An exciton in a square quantum well in a magnetic field

An electron and a hole with m_h/m_e = 1.5 lie between hard walls at z = 0 and 0.5. With p their relative momentum in the plane and r their distance, H = ½(p + A)² − 0.3∂²/∂z_e² − 0.2∂²/∂z_h² − 1/r, and A = 2.5(−y, x), in effective atomic units. In the continuum, enclose E, the lowest level with L_z = 0 that is even about the midplane, measured from 2π² + 2.5.

Bounds are rounded outwards (lower ones down, upper ones up), with the costs Δ rounded down, and θ and the lowest K up. Percentages come from the printed bounds, and the one after “at most” is rounded up.

With ρ the distance in the plane, 1/r ≤ 1/ρ, and dropping the diamagnetic term gives the two-dimensional level n = 1/2, E ≥ −2 − 2.5, the last term being B(L_z − 1)/2.

Subband n is sin(nπz/0.5). The next six pairs of electron and hole subbands of even parity, (2, 2), (1, 3), (3, 1), (2, 4), (3, 3) and (1, 5), cost 3, 16/5, 24/5, 39/5, 8 and 48/5 times 2π² more than the lowest, or at least Δ = 59.2, 63.1, 94.7, 153, 157 and 189. Hydrogen's ground state and the diamagnetic inequality give ⟨1/r⟩ ≤ √(2⟨K⟩) for the whole kinetic energy K. The ratio of that bound to K's excess over the threshold falls as K grows. So in the higher subbands it is greatest at their lowest K, about 81.5, where it's √163/59.2 ≤ θ = 0.22. So 0.78Δ is left after the attraction. Let V(ρ) be the elements of 1/r from the lowest subband, with V₁ the diagonal one. Keeping that subband alone, the planar well of depth V₁ bounds E from above. Completing a square with each higher subband's remaining cost gives the deeper well W = V₁ + ΣV²/(0.78Δ), which bounds it from below. The table shows three of the V. Its W sums five, unrounded, and charges the rest of the variance to the sixth Δ.
ρ | 1/ρ | V₁ | V to (2, 2) | V to (1, 3) | V to (3, 1) | variance of 1/r | W | 0.92/ρ − 0.23 + 3.125ρ²
0.02 | 50.0 | 16.0 | 6.4 | −3.3 | −3.3 | 160 | 18.0 | 45.8
0.03 | 33.3 | 13.7 | 4.9 | −2.6 | −2.6 | 78 | 14.7 | 30.4
0.05 | 20.0 | 10.8 | 3.2 | −1.7 | −1.7 | 27 | 11.2 | 18.2
0.08 | 12.5 | 8.34 | 2.0 | −1.1 | −1.1 | 8.2 | 8.48 | 11.3
0.1 | 10.0 | 7.26 | 1.5 | −0.80 | −0.80 | 4.3 | 7.33 | 9.00
0.2 | 5.00 | 4.37 | 0.46 | −0.26 | −0.26 | 0.37 | 4.38 | 4.50
0.3 | 3.33 | 3.10 | 0.19 | −0.11 | −0.11 | 0.063 | 3.10 | 3.12
0.5 | 2.00 | 1.94 | 0.053 | −0.031 | −0.031 | 0.0049 | 1.94 | 2.39
0.7 | 1.43 | 1.41 | 0.021 | −0.012 | −0.012 | 7.7e-4 | 1.41 | 2.62
1 | 1.00 | 0.992 | 0.0077 | −0.0045 | −0.0045 | 1.0e-4 | 0.992 | 3.82
The last column is proved to exceed W, so E ≥ −2.5 + 0.23 − 0.92²/(2·0.5²) ≥ −3.97. The mean squared separation along z is 0.25·(1/6 − 1/π²) ≈ 0.01634, so far out V₁ ≈ 1/ρ − 0.00817/ρ³.

Fine staircases put V₁'s level between −2.7127 and −2.7052, so E ≤ −2.7052. All the V² add up to the variance of 1/r in the lowest subband, so W's sum can stop after a few terms, with the remainder charged to the next Δ:
terms | next Δ | lower | gap/binding | seconds
0 | 59.2 | −2.7664 | 2.3% | 0.4
1 | 63.1 | −2.7639 | 2.2% | 0.4
2 | 94.7 | −2.7528 | 1.8% | 0.4
3 | 153 | −2.7455 | 1.5% | 0.4
5 | 189 | −2.7437 | 1.4% | 0.4
So one subband misses at most 1.5% of the binding energy, which is taken at the upper bound. The staircases' own error is 19% of the last gap.

The one-subband state has ⟨ρ⟩ ≈ 0.440 and ⟨V₁⟩ ≈ 3.05, and ⟨V²⟩/Δ is 0.66/59.2 ≈ 0.011 for (2, 2), 0.19/63.1 ≈ 0.0030 for (1, 3), 0.19/94.7 ≈ 0.0020 for (3, 1), 0.066/153 ≈ 4.3e-4 for (2, 4) and 0.27/157 ≈ 0.0017 for (3, 3) (uncertified).

Scaling the width, with each E measured from its own subband:
width | θ | lower | upper | gap/binding
0.15 | 0.064 | −3.27546 | −3.26861 | 0.21%
0.3 | 0.13 | −2.9984 | −2.9811 | 0.58%
0.4 | 0.18 | −2.8590 | −2.8322 | 0.95%
0.5 | 0.22 | −2.7437 | −2.7052 | 1.4%
0.6 | 0.27 | −2.6478 | −2.5946 | 2.1%